A massless particle in the Gaussian well in two dimensions: local-energy bounds for a nonlocal operator

In the continuum in two dimensions (ħ = c = 1), H = |p| + V(r), where |p| = √(−∇²) and V = −10e^(−r²). Bound the lowest level E for m = 0, |m| = 1 and |m| = 3. Gaps are relative to the binding energy.

Bounds are rounded outwards (lower ones down, upper ones up). Gaps come from the printed numbers.

Dividing out r^|m| turns each sector into the radial problem in D = 2 + 2|m| dimensions. The kernel of |p| is negative off the diagonal, so Barta's inequality survives: E ≥ inf L, with L = V + (|p|ψ)/ψ, for any positive ψ. Take ψ = z^h Q(z), with z = a²/(a² + r²), h = (D + 1)/2 and a polynomial Q. Since z^h is the Poisson kernel, |p| acts on it by a derivative in a, and further derivatives give |p|z^(h+j) = z^h Tⱼ(z)/a, with T₀ = 2hz − 1 and Tⱼ₊₁ = Tⱼ + [Tⱼ/2 − (1 − z)(hTⱼ + zTⱼ′)]/(h + j). For each number of terms, a is chosen anew and linear programs choose Q, which is rounded to integers, and interval arithmetic proves each infimum. The tables show L at a few radii, the Ritz upper bound from the same functions, and the gap between the two bounds.

For m = 0, D = 2, and the recursion starts with T₀ = −1 + 3z, T₁ = −1/3 − 2z + 5z², T₂ = −1/5 − 3z/5 − 3z² + 7z³ and T₃ = −1/7 − 12z/35 − 6z²/7 − 4z³ + 9z⁴.
- a = 0.6 and Q = 1 give L = V + (−5 + 15z)/3 ≥ −6.81, tightest at r ≈ 0.29. This ψ has ⟨|p|⟩ = 5/3 and ⟨V⟩ ≈ −7.8386.
- a = 0.4 and Q = 2 − z give L = V + (−25 + 120z − 75z²)/(6Q) ≥ −6.74, tightest at r ≈ 0.45.
- a = 1 and Q = 15 − 54z + 73z² give L = V + (−58 + 546z − 2445z² + 2555z³)/(5Q) ≥ −6.483, tightest at r = 0.
- a = 0.8 and Q = 7 − 29z + 174z² − 76z³ give L = V + (−2234 + 69z − 63195z² + 159810z³ − 71820z⁴)/(84Q) ≥ −6.456, tightest at r ≈ 0 and 0.49.
- a = 1.2 and Q = 51 − 256z + 1005z² − 1128z³ + 466z⁴ + 1112z⁵ give L ≥ −6.44579, tightest at r ≈ 0.29.
terms | L(0.06) | L(0.2) | L(0.4) | L(0.8) | L(2) | lower | upper | gap | lower bound's time
1 | −6.68 | −6.77 | −6.73 | −5.14 | −1.44 | −6.81 | −6.171 | 9.9% | 9 ms
2 | −6.60 | −6.41 | −6.72 | −5.64 | −1.92 | −6.74 | −6.371 | 5.7% | 0.2 s
3 | −6.482 | −6.482 | −6.473 | −6.464 | −0.918 | −6.483 | −6.4408 | 0.65% | 0.2 s
4 | −6.453 | −6.444 | −6.451 | −6.401 | −6.093 | −6.456 | −6.4448 | 0.17% | 0.3 s
6 | −6.44475 | −6.44553 | −6.44542 | −6.44537 | −6.3587 | −6.44579 | −6.444896 | 0.014% | 0.4 s
With up to eight terms Ritz reaches −6.444897, which leaves a gap of 0.014% of the binding energy, itself about 6.45.

For |m| = 1, D = 4, and the recursion starts with T₀ = −1 + 5z, T₁ = −1/5 − 2z + 7z², T₂ = −3/35 − 3z/7 − 3z² + 9z³ and T₃ = −1/21 − 4z/21 − 2z²/3 − 4z³ + 11z⁴.
- a = 0.6 and Q = 1 give L = V + (−5 + 25z)/3 ≥ −4.54, tightest at r ≈ 0.52. This ψ has ⟨|p|⟩ = 10/3 and ⟨V⟩ ≈ −7.4482.
- a = 0.8 and Q = 1 + 9z give L = V + (−14 − 65z + 315z²)/(4Q) ≥ −4.4, tightest at r ≈ 0.43.
- a = 1 and Q = 9 − 41z + 73z² give L = V + (−247 + 3350z − 17710z² + 22995z³)/(35Q) ≥ −4.211, tightest at r ≈ 0.43.
- a = 1.2 and Q = 140 − 1118z + 4240z² − 6890z³ + 5561z⁴ + 252z⁵ give L ≥ −4.19271, tightest at r ≈ 0.39.
- With four terms the search removed under 15% of the error, so no bound is listed.
terms | L(0.1) | L(0.3) | L(0.6) | L(1.2) | L(3) | lower | upper | gap | lower bound's time
1 | −3.46 | −4.14 | −4.48 | −2.37 | −1.35 | −4.54 | −4.114 | 10% | 6 ms
2 | −4.14 | −4.33 | −4.26 | −2.65 | −2.65 | −4.4 | −4.186 | 5.1% | 0.2 s
3 | −4.162 | −4.199 | −4.197 | −4.073 | −0.337 | −4.211 | −4.1900 | 0.50% | 0.3 s
6 | −4.18900 | −4.19223 | −4.19182 | −4.1702 | −1.442 | −4.19271 | −4.19146 | 0.030% | 0.4 s
With up to eight terms Ritz reaches −4.19146, which leaves a gap of 0.030% of the binding energy, itself about 4.19.

For |m| = 3, D = 8, and the recursion starts with T₀ = −1 + 9z, T₁ = −1/9 − 2z + 11z², T₂ = −1/33 − 3z/11 − 3z² + 13z³ and T₃ = −5/429 − 12z/143 − 6z²/13 − 4z³ + 15z⁴.
- a = 0.8 and Q = 1 give L = V + (−5 + 45z)/4 ≥ −1.25, tightest at r = ∞. This ψ has ⟨|p|⟩ = 5 and ⟨V⟩ ≈ −5.7850.
- a = 0.8 and Q = 2 − z give L = V + (−85 + 900z − 495z²)/(36Q) ≥ −1.19, tightest at r ≈ 0.43 and ∞.
- a = 1 and Q = 1 − 3z + 9z² give L = V + (−31 + 414z − 1980z² + 3861z³)/(33Q) ≥ −0.94, tightest at r ≈ 0.77 and ∞.
- a = 1 and Q = 3 − 16z + 44z² − 19z³ give L = V + (−3004 + 62541z − 385110z² + 833976z³ − 366795z⁴)/(1287Q) ≥ −0.8311, tightest at r ≈ 0, 0.61 and 1.1.
- a = 1.2 and Q = 466 − 3749z + 15579z² − 29894z³ + 33159z⁴ − 9315z⁵ give L ≥ −0.82605, tightest at r ≈ 1.5.
terms | L(0.12) | L(0.4) | L(0.8) | L(1.5) | L(4) | lower | upper | gap | lower bound's time
1 | −0.105 | −0.771 | −0.898 | 0.187 | −0.817 | −1.25 | −0.7850 | 56% | 6 ms
2 | −1.112 | −1.156 | −0.805 | 0.352 | −0.724 | −1.19 | −0.8063 | 46% | 0.2 s
3 | −0.252 | −0.634 | −0.932 | −0.356 | −0.451 | −0.94 | −0.8242 | 14% | 0.2 s
4 | −0.8274 | −0.8240 | −0.8256 | −0.6925 | −0.1733 | −0.8311 | −0.82537 | 0.69% | 0.3 s
6 | −0.82271 | −0.82559 | −0.82574 | −0.82602 | 0.0697 | −0.82605 | −0.825431 | 0.075% | 0.5 s
With up to eight terms Ritz reaches −0.825432, which leaves a gap of 0.075% of the binding energy, itself about 0.826.

The step from m = 0 to |m| = 1 is between 2.2521 and 2.2544.